Pair binding on the complete graph on 7 sites in the repulsive Hubbard model, over a range of U

The seven sites have one orbital each, and the 21 bonds are 1–2–…–7, 1–3, 1–4, 1–5, 1–6, 1–7, 2–4, 2–5, 2–6, 2–7, 3–5, 3–6, 3–7, 4–6, 4–7 and 5–7. The Hamiltonian is H = −t Σ hᵢⱼ + U Σ nᵢ↑nᵢ↓, where hᵢⱼ = Σσ (c†ᵢσ cⱼσ + h.c.) hops along a bond. Here t = 1, so energies are in units of t.

E(N) is the lowest energy of this finite model with N electrons, and Δ = E(4) + E(2) − 2E(3) is negative when a pair binds. What is its sign throughout 8 ≤ U ≤ 24?

Lower bounds are rounded down, and intervals where Δ's sign is proved are rounded inwards. Percentages come from the printed intervals.

The one-electron levels are −6 and 1 (six times), so three free electrons leave an open shell, with one in the six orbitals at 1. Values on a grid prove nothing in between, but each E is a minimum of functions linear in U, and so is concave. It therefore lies above the chord through any two lower bounds, between their points, and below the straight line ⟨H(U)⟩ of any one trial state, whose slope is that state's number of doubly occupied sites. The lower bounds below come from verified Cholesky factorizations (the numbers of multiplets are 49 for N = 2, 147 for N = 3 and 441 for N = 4; 0.4 s in all), and the lines from the lowest state at each point, rounded upwards.

U | E(2) ≥ | line above E(2) | E(3) ≥ | line above E(3) | E(4) ≥ | line above E(4)
8 | −11.2470 | −11.7337 + 0.0609U | −9.6382 | −10.4182 + 0.0976U | −8.0778 | −9.1323 + 0.1319U
10 | −11.1356 | −11.6453 + 0.051U | −9.4630 | −10.2494 + 0.0787U | −7.8420 | −8.8952 + 0.1054U
12 | −11.0416 | −11.5605 + 0.0433U | −9.3204 | −10.0955 + 0.0646U | −7.6519 | −8.681 + 0.0858U
16 | −10.8925 | −11.4063 + 0.0322U | −9.1032 | −9.8326 + 0.0456U | −7.3656 | −8.3196 + 0.0597U
20 | −10.7798 | −11.2738 + 0.0248U | −8.9462 | −9.6215 + 0.0338U | −7.1615 | −8.0337 + 0.0437U
24 | −10.6919 | −11.161 + 0.0196U | −8.8278 | −9.4507 + 0.026U | −7.0093 | −7.8053 + 0.0332U

The lines above the mean of E(2) and E(4) from U = 20 and 24 meet at U ≈ 21.732, at a height of −8.9094. The rival chord, under E(3), is at −8.8949 there and clears both ends too, so Δ < 0 on that whole interval. The points were chosen one at a time, each near the middle of a long stretch that was still open. Using every interval's chords and the lines from its two ends, they decide this much:

point added | proved | share of the range left open
8 and 24 | Δ < 0 on (8, 8.51) and (23.11, 24) | 91%
16 | Δ < 0 on (8, 8.79), (14.83, 18.13) and (21.29, 24) | 58%
12 | Δ < 0 on (8, 9.39), (10.28, 18.13) and (21.29, 24) | 25%
20 | Δ < 0 on (8, 9.39) and (10.28, 24) | 5.6%
10 | Δ < 0 on (8, 24) | 0%

Repulsion alone thus binds a pair here: at U = 12, two copies of the cluster gain at least 0.0515 (in units of t) by holding 2 and 4 electrons instead of 3 each.